Ten spin-½ electrons on Haldane's sphere at 2l = 9 with gate-screened repulsion in the n = 1 level, total spin 1

N = 10 spin-½ electrons share the 10 orbitals of one Landau level on a sphere, a finite shell with l = 9/2. That is the value 2l = N − 1 of the ferromagnetic ν = 1 state. With n_m the number of pairs of angular momentum 2l − m (spin triplets for odd m, singlets otherwise), and Haldane's pseudopotentials V_m as coefficients,
H = 0.4238 n₀ + 0.2155 n₁ + 0.3261 n₂ + 0.1544 n₃ + 0.1036 n₄ + 0.0789 n₅ + 0.0652 n₆ + 0.0571 n₇ + 0.0526 n₈ + 0.0505 n₉.
These are the rounded values for 1/r − 1/√(r² + 4) (in units of e²/εℓ) in the n = 1 Landau level, with r the chord in magnetic lengths ℓ and radius √(7/2). There is no neutralizing background. Bound the lowest energy E with total spin S = 1.

Bounds are rounded outwards (lower ones down, upper ones up), and the certificate's constant down. Gaps come from the printed numbers, and the shares of the excess are rounded to sum to 100%.

The 10 numbers n_m ≥ 0 sum to 45, of which S(S + 1)/2 + 3N(N − 2)/8 = 31 are triplets. Spread evenly over the pair states they give 8.368, the mean energy of all 29,700 states with S = S_z = 1. The best S = 1 vector in 2,592 occupation states (0.3 s) gives E ≤ 7.393. Gaps to the upper bound are given as shares of the 0.975 gained below that mean.

Minimizing ⟨H⟩ over mean n_m, under conditions that every state obeys, bounds E from below. The rank-k density multipole has the square G_k = 10 + 2 Σ R_k(m) n_m ≥ 0, where the 6j symbol in R_k(m) = 10(−1)^m{9/2 9/2 9−m; 9/2 9/2 k} makes it a polynomial in x = (9 − m)(10 − m)/49.5 − 1: R₁ = x, R₂ = (99 x² + 2 x − 33)/64. The spin density gives G′_k = 30 + 2 (Σ_triplet − 3 Σ_singlet) R_k n_m ≥ 0.
With G₁ alone, the minimum 6.365 has n₁ = 235/13, n₄ = 14 and n₅ = 168/13, where R₁ ≈ 0.455, −0.394, −0.596 and G₁ = 0.
With G₁ and G₂ alone, the minimum 6.398 has n₁ ≈ 19.37, n₄ = 154/15, n₅ = 756/65 and n₆ = 56/15, where R₂ ≈ −0.182, −0.288, 0.015, 0.348 and G₁ = G₂ = 0.
With G₁, …, G₄ alone, the minimum 6.519 has n₁ ≈ 18.84, n₃ ≈ 2.41, n₄ = 14, n₅ ≈ 5.14 and n₉ = 134/29, where R₄ ≈ −0.434, 0.382, −0.020, −0.408, 1.000 and G₁ = G₃ = G₄ = 0.
With G₁, …, G₅ alone, the minimum 6.685 has n₁ ≈ 17.14, n₃ ≈ 10.76, n₄ ≈ 6.73, n₆ ≈ 5.93, n₇ ≈ 3.11 and n₈ ≈ 1.34, where R₅ ≈ −0.238, −0.121, −0.395, 0.451, 0.288, −0.394 and G₁ = G₂ = G₄ = G₅ = 0.
Each row gives the bound, and the multipole that its minimum violates most (relative to its constant term), both from unrounded n_m.
conditions | E ≥ | gap | worst multipole | time
G_k, k ≤ 1 | 6.365 | 105% | G₄ = −17 | <1 ms
G_k, k ≤ 2 | 6.398 | 102% | G₄ = −20 | <1 ms
G_k, k ≤ 3 | 6.398 | 102% | G₄ = −20 | <1 ms
G_k, k ≤ 4 | 6.519 | 90% | G₅ = −20 | <1 ms
G_k, k ≤ 5 | 6.685 | 73% | G₆ = −5.3 | 1 ms
G_k, k ≤ 6 | 6.752 | 66% | G₇ = −2.0 | 1 ms
G_k, k ≤ 8 | 6.766 | 64% | all ≥ 0 | 1 ms
all G_k, G′_k | 6.766 | 64% | all ≥ 0 | 3 ms
Onsager's choice, subtracting the potential's own multipole expansion, gives 6.715 (gap 70%).

A rounded certificate for the full linear program subtracts
0.1042 G₁ + 0.0125 G₂ + 0.0078 G₃ + 0.0476 G₄ + 0.057 G₅ + 0.0371 G₆ + 0.0071 G₇ − 0.0093 (triplets − 31)
from H, leaving the constant −3.02130 and pair energies ≥ 0.21742. So E ≥ 45·0.21742 − 3.02130 ≥ 6.762. The best trial state's excess of 0.631 over that sits, by unrounded values, in G₅ (26%), G₆ (25%), G₄ (18%), G₁ (13%), G₇ (7%) and n₇ (6%), with the other 5% in smaller terms. The unrounded certificate, which isn't printed, proves the stronger 6.766.

For cubic O, O†O + OO† has no three-body part, so it constrains the n_m too. Its positivity for O = a†a†a† (T1: 22 blocks up to 3×3, 20 ms) gives 7.158 (gap 24%). Adding O = a†a†a (T2: 27 blocks up to 10×10, 60 ms) gives 7.207 (gap 19%). In all, 7.207 ≤ E ≤ 7.393, with the lower bound from the run with T2, whose own certificate isn't printed.

The mean n_m at each optimum, and the structure factor from all the unrounded n_m (uncertified):
m | x | spread evenly | linear program | + T1, T2 | best trial
0 | 0.82 | 4.84 | 0.01 | 0.99 | 1.35
1 | 0.45 | 11.71 | 16.92 | 14.74 | 14.37
2 | 0.13 | 3.82 | 0.50 | 2.60 | 3.12
3 | −0.15 | 8.96 | 11.17 | 9.33 | 9.11
4 | −0.39 | 2.80 | 4.42 | 4.43 | 4.32
5 | −0.60 | 6.20 | 1.81 | 4.80 | 4.95
6 | −0.76 | 1.78 | 7.74 | 3.96 | 3.42
7 | −0.88 | 3.44 | 0 | 1.90 | 2.21
8 | −0.96 | 0.76 | 1.34 | 2.01 | 1.79
9 | −1.00 | 0.69 | 1.10 | 0.23 | 0.36
G_k/10 for k = 1, …, 9, linear program: 0, 0, 0, 0, 0, 0, 0, 1.71, 1.42.
+ T1, T2: 0.00, 0.10, 0.21, 0.16, 0.24, 0.35, 0.58, 0.82, 1.21.
Best trial: 0.08, 0.12, 0.21, 0.24, 0.28, 0.42, 0.61, 0.78, 1.07.

The same conditions, spin by spin:
S | E ≥ | E ≤
0 | 7.242 | 7.478
1 | 7.207 | 7.393
2 | 7.137 | 7.279
3 | 7.032 | 7.133
4 | 6.892 | 6.951
5 | 6.716 | 6.717
So the ground state has S = 5.